Temple and Lehmann bounds for the Hellmann pseudopotential in the s wave

In the continuum in three dimensions, H = −½∇² + V(r) in atomic units, with V(r) = −1/r + 5e^(−r)/r. Bound the lowest level E with ℓ = 0, using N-term polynomials in r times r e^(−0.175r) or in r² times r e^(−0.0175r²) as reduced radial functions. Errors are relative to the binding energy.

Bounds are rounded outwards (lower ones down, upper ones up), and Temple's parameter ρ is rounded down. Errors and the gap come from the printed numbers.

Temple's bound, E ≥ ⟨H⟩ − σ²/(ρ − ⟨H⟩) with σ² = ⟨H²⟩ − ⟨H⟩², follows from (H − E)(H − ρ) ≥ 0. It needs a ρ above ⟨H⟩ and no higher than the rest of this sector's spectrum. Interval arithmetic shows V ≥ −0.0587 − 0.2393955 sech²(0.15r). That Pöschl–Teller potential, a constant plus ½[α²s(s − 1)/sinh²(αr) − α²b(b + 1) sech²(αr)] with α = 0.15, s = 1 and b = 4.14, adds ½[−α²(b − s − 2n)²] to that constant for n nodes. It therefore has its second level at −0.0587 + ½[−(0.15·1.14)²] ≈ −0.07332, so take ρ = −0.074. For reference, node counting gives −0.139394 < E < −0.139393. The tables give the N-term Ritz upper bound, that state's variance and Temple bound, and Lehmann's lower bound. Brackets give errors from the middle of the node count's interval.

For u = r e^(−0.175r), Hu/u = −0.825/r − 0.0153125 + 5e^(−r)/r. ⟨1/r⟩ = 7/40 = 0.175 and ⟨e^(−r)/r⟩ = 343/29160 ≈ 0.0117627, so ⟨H⟩ ≈ −0.100874. The square is 0.680625/r² + 0.025265625/r + 0.00023447265625 − 8.25e^(−r)/r² − 0.153125e^(−r)/r + 25e^(−2r)/r², so ⟨H²⟩ ≈ 0.0417 + 0.0044 + 0.0002 − 0.1310 − 0.0018 + 0.2281 ≈ 0.1416 and σ² ≈ 0.1314. Temple subtracts 0.1314/0.02687 ≈ 4.890.
With u normalized and ru added, the matrices of 1, H and H² are S ≈ [[1, 8.57143], [8.57143, 97.9592]], H ≈ [[−0.100874, −0.869119], [−0.869119, −7.8778]] and G ≈ [[0.141595, 0.0998802], [0.0998802, 0.781234]]. From the unrounded entries, Ritz's equation is λ² + 0.116790λ + 0.00160468 ≈ 0. Lehmann's bound, the best Temple bound in the span, is the root below ρ of det(G − ρH − λ(H − ρS)), here λ² − 1.90780λ − 0.662263 ≈ 0.
N | Ritz | its σ² | its Temple bound | Lehmann
1 | −0.10087 (28%) | 0.1314 | −5.00 (3490%) | −5.00 (3490%)
2 | −0.10088 (28%) | 0.1266 | −4.82 (3360%) | −0.300 (115%)
3 | −0.112 (20%) | 0.0417 | −1.21 (768%) | −0.165 (18%)
4 | −0.124 (11%) | 0.0117 | −0.358 (157%) | −0.159 (14%)
6 | −0.1362 (2.3%) | 0.00552 | −0.225 (61%) | −0.157 (13%)
8 | −0.1381 (0.93%) | 0.0179 | −0.418 (200%) | −0.153 (9.8%)
At N = 8 (40 ms), the Ritz state's innermost 1% of probability carries 98% of σ², and its outermost 1% carries under 1%. The node count's ρ = −0.0604 would take Lehmann's bound to −0.13965 (0.18%).

For u = r e^(−0.0175r²), Hu/u = −1/r + 0.0525 − 0.0006125r² + 5e^(−r)/r. ⟨1/r⟩ = 0.1√14/√π ≈ 0.2111004, ⟨r²⟩ = 300/7 ≈ 42.85714 and ⟨e^(−r)/r⟩ ≈ 0.01242336, so ⟨H⟩ ≈ −0.122734. The square is 1/r² − 0.105/r + 0.00275625 + 0.001225r − 0.0000643125r² + 0.00000037515625r⁴ − 10e^(−r)/r² + 0.525e^(−r)/r − 0.006125r e^(−r) + 25e^(−2r)/r², so ⟨H²⟩ ≈ 0.0700000 − 0.0221655 + 0.0027563 + 0.0073885 − 0.0027563 + 0.0011484 − 0.1390739 + 0.0065223 − 0.0003191 + 0.1816368 ≈ 0.105138 and σ² ≈ 0.09007. Temple subtracts 0.09007/0.04873 ≈ 1.848.
Adding r²u gives S ≈ [[1, 42.8571], [42.8571, 3061.22]], H ≈ [[−0.122734, −5.39599], [−5.39599, −282.588]] and G ≈ [[0.105138, 0.710733], [0.710733, 32.004]]. From the unrounded entries, Ritz's equation is λ² + 0.159895λ + 0.00454588 ≈ 0. Lehmann's is λ² − 2.04785λ − 0.436895 ≈ 0.
N | Ritz | its σ² | its Temple bound | Lehmann
1 | −0.1227 (12%) | 0.0901 | −1.98 (1320%) | −1.98 (1320%)
2 | −0.1229 (12%) | 0.0803 | −1.77 (1170%) | −0.195 (40%)
3 | −0.1237 (11%) | 0.0687 | −1.51 (983%) | −0.194 (39%)
4 | −0.1259 (9.7%) | 0.0540 | −1.17 (739%) | −0.174 (25%)
6 | −0.129854 (6.8%) | 0.03687 | −0.790 (467%) | −0.168 (21%)
8 | −0.1327 (4.8%) | 0.0268 | −0.590 (323%) | −0.165 (18%)
At N = 8 (1.5 s), the Ritz state's innermost 1% of probability carries 93% of σ², and its outermost 1% carries under 1%.

With ρ = −0.074, the tables give at best −0.153 ≤ E ≤ −0.1381, a gap of 11%.